Order of two Bloch levels at M in a hexagonal lattice with plane group p6mm

A particle in the infinite continuum has H = −∇² + V, with

V = 1.5 C₁ − 1.5 C₂
C₁ = cos 2x + cos 2y + cos(2x − 2y)
C₂ = cos 3x + cos 3y + cos(3x − 3y)

The coordinates are the phases bᵢ·r of the cell's reciprocal basis, so ∇² = ∂x² + ∂x∂y + ∂y², with energies in units of ħ²b₁²/2m. Reciprocal vectors G = (h, j) have integer entries, and |G|² = h² + hj + j².

At Bloch vector k = (1/2, 0), sector A is even under (x, y) → (−x, −x + y) and (x, x − y). Sector B is odd under (−x, −x + y) and (−x, −y). Bound their lowest levels, E_A and E_B, and Δ = E_B − E_A.

Bounds are rounded outwards (lower ones down, upper ones up), and each term in a sum's upper bound is rounded up. Percentages and bounds on Δ come from the printed numbers.

Term by term V ≥ −(1.5×3 + 1.5×3) = −9, and subdividing the cell proves V ≥ v = −6.76.

Sector A has symmetrized waves of kinetic energy 0.25, 0.75, 1.75, …, of which eight are needed.

function | kinetic energy t | mean square
f₁ = cos(x/2) | 0.25 | 1/2
f₂ = cos(3x/2) | 2.25 | 1/2
f₃ = cos(3x/2 − 2y) + cos(x/2 − 2y) | 3.25 | 1
f₄ = cos(5x/2 − 2y) + cos(x/2 + 2y) | 5.25 | 1
f₅ = cos(5x/2) | 6.25 | 1/2
f₆ = cos(5x/2 − 3y) + cos(x/2 − 3y) | 7.75 | 1
f₇ = cos(7x/2 − 3y) + cos(x/2 + 3y) | 10.75 | 1
f₈ = cos(7x/2) | 12.25 | 1/2

C₁f₁ = (1/2) f₂ + (1/2) f₃ + (1/2) f₄ + (1/2) f₅
C₂f₁ = (1/2) f₅ + (1/2) f₆ + (1/2) f₇ + (1/2) f₈
Vf₁ = 0.75 f₂ + 0.75 f₃ + 0.75 f₄ − 0.75 f₆ − 0.75 f₇ − 0.75 f₈

So f₁ has energy θ = 0.25, and squared couplings (after normalization) w₂ = 0.75² = 0.5625, w₃ = 0.75²×2 = 1.125, w₄ = 0.75²×2 = 1.125, w₆ = 0.75²×2 = 1.125, w₇ = 0.75²×2 = 1.125 and w₈ = 0.75² = 0.5625. Orthogonal to f₁, H ≥ t + v ≥ 0.75 − 6.76 = −6.01. By the Schur complement, any E below −6.01 with Σ w/(t + v − E) ≤ θ − E is a lower bound. At E = −6.02 the sum is 0.5625/1.51 + 1.125/2.51 + 1.125/4.51 + 1.125/7.01 + 1.125/10.01 + 0.5625/11.51 ≤ 0.373 + 0.449 + 0.250 + 0.161 + 0.113 + 0.049 = 1.395, and θ − E = 6.27, so E_A ≥ −6.02. Temple's inequality gives nothing from f₁, since −6.01, the bound on the sector's second level, doesn't exceed θ. V averages 0 in f₃, so f₁ + u f₃ has energy (0.25 + 3 u + 6.5 u²)/(1 + 2 u²), and u = −0.22 gives E_A ≤ −0.08.

Sector B starts at t = 0.25, 1.75, 2.25, …, of which eight are needed.

function | t | mean square
g₁ = sin(x/2) | 0.25 | 1/2
g₂ = sin(3x/2) | 2.25 | 1/2
g₃ = sin(3x/2 − 2y) − sin(x/2 − 2y) | 3.25 | 1
g₄ = sin(5x/2 − 2y) + sin(x/2 + 2y) | 5.25 | 1
g₅ = sin(5x/2) | 6.25 | 1/2
g₆ = sin(5x/2 − 3y) − sin(x/2 − 3y) | 7.75 | 1
g₇ = sin(7x/2 − 3y) + sin(x/2 + 3y) | 10.75 | 1
g₈ = sin(7x/2) | 12.25 | 1/2

C₁g₁ = −(1/2) g₂ − (1/2) g₃ + (1/2) g₄ + (1/2) g₅
C₂g₁ = −(1/2) g₅ − (1/2) g₆ + (1/2) g₇ + (1/2) g₈
Vg₁ = −0.75 g₂ − 0.75 g₃ + 0.75 g₄ + 1.5 g₅ + 0.75 g₆ − 0.75 g₇ − 0.75 g₈

Here θ = 0.25, and w₂ = 0.75² = 0.5625, w₃ = 0.75²×2 = 1.125, w₄ = 0.75²×2 = 1.125, w₅ = 1.5² = 2.25, w₆ = 0.75²×2 = 1.125, w₇ = 0.75²×2 = 1.125 and w₈ = 0.75² = 0.5625. E must stay below 1.75 − 6.76 = −5.01. At E = −5.02 the sum is 0.5625/0.51 + 1.125/1.51 + 1.125/3.51 + 2.25/4.51 + 1.125/6.01 + 1.125/9.01 + 0.5625/10.51 ≤ 1.103 + 0.746 + 0.321 + 0.499 + 0.188 + 0.125 + 0.054 = 3.036, and θ − E = 5.27, so E_B ≥ −5.02. Temple fails, as −5.01 ≤ θ. V averages 0 in g₃, so g₁ + u g₃ has energy (0.25 − 3 u + 6.5 u²)/(1 + 2 u²), and u = 0.22 gives E_B ≤ −0.08.

So far −4.94 ≤ Δ ≤ 5.94, which leaves the order open. Now let P project on a sector's n functions of least kinetic energy, listed above or not. Ritz's upper bound ignores the rest. Schur's lower bound keeps the couplings to them, but lowers V to −6.76 among them. Aronszajn's lowers W = V + 6.76 ≥ 0 to WP(PWP)⁻¹PW, and also bounds the second level, which Temple's inequality needs.

sector | n | Ritz (upper) | Schur | Aronszajn | Temple | (upper − best lower)/splitting | time
A | 1 | 0.25 | −6.02 | −6.02 | no bound | 1.1×10⁴% | 3 ms
A | 3 | 0.25 | −4.70 | −4.55 | no bound | 8552% | 2 ms
A | 7 | −0.42 | −1.94 | −1.59 | no bound | 2084% | 2 ms
A | 16 | −0.949 | −1.061 | −1.048 | −4.164 | 176% | 3 ms
A | 36 | −1.0228 | −1.0244 | −1.0243 | −1.1258 | 2.7% | 5 ms
A | 80 | −1.02411813 | −1.02411849 | −1.02411849 | −1.02417560 | 0.00064% | 10 ms
B | 1 | 0.25 | −5.02 | −5.02 | no bound | 9389% | 2 ms
B | 3 | 0.06 | −4.15 | −3.68 | no bound | 6663% | 2 ms
B | 7 | −0.56 | −1.69 | −1.47 | −25.49 | 1621% | 2 ms
B | 16 | −1.033 | −1.099 | −1.093 | −2.084 | 107% | 3 ms
B | 36 | −1.07954 | −1.08037 | −1.08034 | −1.11026 | 1.4% | 4 ms
B | 81 | −1.08024746 | −1.08024760 | −1.08024759 | −1.08025871 | 0.00023% | 8 ms

Hence −0.05612946 ≤ Δ ≤ −0.05612897, and B is lower. Among all the levels at this k (uncertified), E_A is band 2 and E_B is band 1.

First-order perturbation theory gives Δ = 0, missing the splitting. Second order gives 0.25 − 0.5625/2 − 1.125/3 − 1.125/5 − 1.125/7.5 − 1.125/10.5 − 0.5625/12 ≈ −0.9353 for A, which is provably too high, by about 158% of |Δ|. For B it gives 0.25 − 0.5625/2 − 1.125/3 − 1.125/5 − 2.25/6 − 1.125/7.5 − 1.125/10.5 − 0.5625/12 ≈ −1.3103, which is provably too low, by about 410% of |Δ|.

Against E_B ≈ −1.080, at n = 7 the Ritz value, −0.564, is 0.516 too high and the Schur bound, −1.689, is 0.609 too low. The omitted part of the state has mean kinetic energy 9.9 and mean potential −2.0 (uncertified), where the bound assumes −6.76. Giving every omitted function the least of their kinetic energies, 7.75, makes the Schur bound −2.277, which multiplies its error by 2.0. Using the floor −9 instead makes the Schur bound −2.544, which multiplies its error by 2.4.